Glauber dynamics of a lattice gas on the diamond chain

Every site of the diamond chain (each hub site has 4 slanted bonds; each side site has 2 slanted bonds and 1 vertical bond) has a particle (●) or none (○). A configuration's weight has a factor 0 per slanted bond with both ends occupied, 3 per vertical bond with both ends occupied, 1/4 per particle on hub sites and 3 per particle on side sites. At rate 1 each site is redrawn given the rest. Bound the generator's least nonzero decay rate Δ, for all large periodic systems whose length is a multiple of 6 cells.

All bounds and ranges are rounded outwards (lower limits down, upper ones up). The percentage width comes from the printed bounds.

Dobrushin's bound. A one-site difference between two coupled copies heals at rate 1. It spreads to a neighbour no faster than its influence, the total variation by which it changes that neighbour's law. So Δ ≥ 1 − Σ influence. Throughout, outside neighbours are treated as independent, even if shared or adjacent, which only adds cases. A site's law, as one neighbour (the partner) changes, with one row for each value of its odds:
other neighbours | odds ●:○ without the partner | P(●) if the partner is ●, ○ | influence
hub site, slanted bond:
slanted ●●● | 0:1 | 0, 0 | 0
slanted ○○○ | 1:4 | 0, 1/5 | 1/5
side site, slanted bond:
slanted ●, vertical ● | 0:1 | 0, 0 | 0
slanted ○, vertical ● | 9:1 | 0, 9/10 | 9/10
slanted ○, vertical ○ | 3:1 | 0, 3/4 | 3/4
side site, vertical bond:
slanted ●● | 0:1 | 0, 0 | 0
slanted ○○ | 3:1 | 9/10, 3/4 | 3/20
Here weighting hub and side sites 3:1 multiplies each term by the neighbour's weight over the site's, and 1 − max((4/3)·0.9, 6·1/5 + 1·0.15) is −7/20, so it fails.

Pairs. Minus the generator is a sum H of projectors hₓ = 1 − (conditional average over site x), which commute unless adjacent, so H² ≥ H + Σ{h,h′} over bonds. Also {h,h′} ≥ −c(th + h′/t) for any t > 0, with c the two sites' maximal correlation given the rest. The largest distinct values:
bond | their odds without each other | joint weights | c²
slanted | 1:4, 9:1 | [[0,1], [36,4]] | 36²/(1·40·36·5) = 9/50
slanted | 1:4, 3:1 | [[0,1], [12,4]] | 12²/(1·16·12·5) = 3/20
vertical | 3:1, 3:1 | [[27,3], [3,1]] | 18²/(30·4·30·4) = 9/400
So c ≤ 0.4243 on slanted bonds and 0.15 on vertical bonds. Then weighting hub and side sites 4:3 multiplies each term by the neighbour's weight over the site's, and 1 − max(3·0.4243, (8/3)·0.4243 + 1·0.15) is about −0.28, so it fails.

Clusters. A semidefinite program shares the products in H² among the bonds and the connected sets of k sites, so that each set's Σb{h,h′} + Σah is ≥ 0 for every boundary. Then Δ ≥ 1 − Σa, summed over the sets that contain a site.
k | shapes | boundary cases | Δ ≥ (each a constant) | Δ ≥ (each a depends on the neighbours) | unknowns in the latter | seconds
2 | 2 | 7 | fails (≈ −0.28) | fails (≈ −0.26) | 5 | 0.02
3 | 3 | 29 | 0.163 | 0.181 | 20 | 0.04
4 | 3 | 51 | 0.331 | 0.339 | 32 | 0.08
5 | 5 | 111 | 0.529 | 0.529 | 58 | 0.3
Without the positive products of non-neighbours, k = 5 gives 0.219.

Upper bound. Δ ≤ ⟨H²⟩/⟨H⟩ for any test function. Take Σεₓuₓ, with u = 1, 0 on ●, ○ and ε changing sign across slanted bonds only, of size 4:1 on hub and side sites. With dₓ = hₓuₓ, the ratio is 1 + 2Σ_bonds Re(ε*ε′)⟨dd′⟩/Σ_sites |ε|²⟨d²⟩. Each average lies between its extremes over all boundary conditions of a surrounding patch:
patch | ⟨d²⟩ hub | ⟨d²⟩ side | ⟨dd′⟩ slanted | ⟨dd′⟩ vertical | Δ ≤
6 sites (0.02 s) | 0.00017 to 0.00724 | 0.099 to 0.102 | 0.00012 to 0.00438 | −0.0153 to −0.0149 | 0.895
10 sites (0.02 s) | 0.000174 to 0.000267 | 0.10141 to 0.10143 | 0.000129 to 0.000161 | −0.015214 to −0.015212 | 0.834
14 sites (0.05 s) | 0.000175 to 0.000177 | 0.10141 to 0.10143 | 0.00013 to 0.000131 | −0.015214 to −0.015212 | 0.832
20 sites (0.8 s) | 0.000175 to 0.000176 | 0.101426 to 0.101427 | 0.00013 to 0.000131 | −0.015214 to −0.015213 | 0.832
Per cell, the last is 1 + (−32·0.00013 − 2·0.015213)/(16·0.000176 + 2·0.101427). So 0.529 ≤ Δ ≤ 0.832, a width of 36% of the upper bound.